A donor with three different masses

The masses along x, y and z are 1, 1.25 and 5/3. In effective atomic units H = ½p_x² + 0.4p_y² + 0.3p_z² − 1/r. Enclose E, the second level with even parity under x → −x, even parity under y → −y and odd parity under z → −z, in the 3D continuum.

Bounds are rounded outwards (lower ones down, upper ones up). Gaps and percentages come from the printed numbers.

Lowering every inverse mass to 0.6 leaves a Coulomb level with n = 3, so E ≥ −1/(2·0.6·3²) ≥ −0.09260.

To prove E ≥ ε, show that H − ε has at most one negative eigenvalue. For a share t of the kinetic energy, write H − ε = [t(p² + λ²)/2 − 1/r] + W. The bracket is diagonal in the Sturmians, which are Coulomb functions with the common exponent λ and ⟨1/r⟩ = 1. Its entries are tλn − 1, with n = radial nodes + ℓ + 1, so only the first few are negative. W is a sum of squares ‖Xψ‖². Projecting each Xψ on a few Sturmians can only lower it, and leaves a finite matrix (Bazley–Fox).

Take t = 0.6, λ = 0.53 and ε = −0.08428, so that W = 0.2p_x² + 0.1p_y² + 0.00001. Drop the last term, which is positive. Let c₁ to c₈ be ψ's coefficients on (nℓ, abs(m)) = (2p, 0), (3p, 0), (4p, 0), (4f, 2), (4f, 0), (5p, 0), (5f, 2), (5f, 0). The bracket is nonnegative on all others, and on these it gives
  −0.364c₁² − 0.046c₂² + 0.272c₃² + 0.272c₄² + 0.272c₅² + 0.59c₆² + 0.59c₇² + 0.59c₈².
Projected on n ≤ 4, the term in p_x² adds
  0.04038(c₁ + (3/8)c₂ − (√10/10)c₃ − (√6/2)c₄ + (3√10/10)c₅ − (3√5/40)c₆ − (√3/4)c₇ + (3√5/20)c₈)²
  + 0.03975(c₂ − (√5/5)c₆ − (2√3/3)c₇ + (2√5/5)c₈)².
The term in p_y² adds
  0.02019(c₁ + (3/8)c₂ − (√10/10)c₃ + (√6/2)c₄ + (3√10/10)c₅ − (3√5/40)c₆ + (√3/4)c₇ + (3√5/20)c₈)²
  + 0.01988(c₂ − (√5/5)c₆ + (2√3/3)c₇ + (2√5/5)c₈)².
The sum has the diagonal −0.303, 0.0221, 0.278, 0.363, 0.327, 0.604, 0.681, 0.645. Eliminating c₈ down to c₁ gives the pivots 0.645, 0.680, 0.602, 0.326, 0.360, 0.277, 0.013, −0.336. With only one negative pivot, E ≥ −0.08428.

Now every square is projected on n ≤ N + 1 and ℓ ≤ max ℓ + 1. The upper bound is Rayleigh–Ritz's on n ≤ N, with its own λ, and both are checked in interval arithmetic.
N | max ℓ | functions | λ | t | lower | upper | gap/binding | seconds, given λ
3 | 2 | 2 | 0.55 | 0.54 | −0.0832 | −0.0770 | 0.079 | 0.04
4 | 3 | 5 | 0.5 | 0.59 | −0.0808 | −0.0775 | 0.042 | 0.05
6 | 5 | 14 | 0.5 | 0.59 | −0.07919 | −0.078717 | 0.0060 | 0.06
8 | 7 | 30 | 0.5 | 0.59 | −0.07891 | −0.078780 | 0.0016 | 0.08
11 | 10 | 70 | 0.5 | 0.59 | −0.078821 | −0.0787902 | 3.9e-4 | 0.1
15 | 11 | 154 | 1.2 | 0.1 | −0.0787920 | −0.07879058 | 1.8e-5 | 0.1
21 | 13 | 336 | 1.2 | 0.1 | −0.07879082 | −0.078790644 | 2.2e-6 | 0.4
29 | 16 | 672 | 1.5 | 0.07 | −0.078790661 | −0.078790647 | 1.8e-7 | 2
The binding energy obeys 0.078790647 ≤ −E ≤ 0.078790661, and relative gaps use its lower end. The earlier lower bounds fall short of the best upper one by 18% (heaviest mass) and 7.0% (the worked projection).

At N = 15 and ε = −0.0787920, W = 0.45p_x² + 0.35p_y² + 0.25p_z² + 0.006792. Without the term in p_x², the bound is −0.131; without p_y², the bound is −0.125; without p_z², the bound is −0.22.

Keeping only the lowest angular momenta, at N = 15 and the same λ, with t searched afresh:
max ℓ | its weight in ψ at N = 29 (uncertified) | lower | upper
1 | 0.9882 | −0.101 | −0.0771
3 | 0.0115 | −0.078867 | −0.078744
5 | 2.0e-4 | −0.0787931 | −0.07878967
7 | 3.1e-6 | −0.0787920 | −0.07879057
9 | 4.5e-8 | −0.0787920 | −0.07879058

The best Ritz function's moments (uncertified) are ⟨1/r⟩ ≈ 0.158, ⟨x²⟩ ≈ 19.5, ⟨y²⟩ ≈ 18.2, ⟨z²⟩ ≈ 51.5, ⟨p_x²⟩ ≈ 0.0327, ⟨p_y²⟩ ≈ 0.0395 and ⟨p_z²⟩ ≈ 0.155.

Other levels, bounded the same way:
sector | level | lower | upper | level − E ≥ | ≤
even in x, even in y, even in z | 1 | −0.634746 | −0.634688 | −0.555956 | −0.555897
even in x, odd in y, even in z | 1 | −0.157549 | −0.157539 | −0.078759 | −0.078748
even in x, odd in y, odd in z | 1 | −0.075579 | −0.075577 | 0.003211 | 0.003214
even in x, even in y, odd in z | 1 | −0.176213 | −0.176195 | −0.097423 | −0.097404

Varying the mass along z:
mass along z | binding at least | at most
0.5 | 0.038257 | 0.038258
7/6 | 0.063709 | 0.063712
5/3 | 0.078790 | 0.078791
7/3 | 0.096003 | 0.096007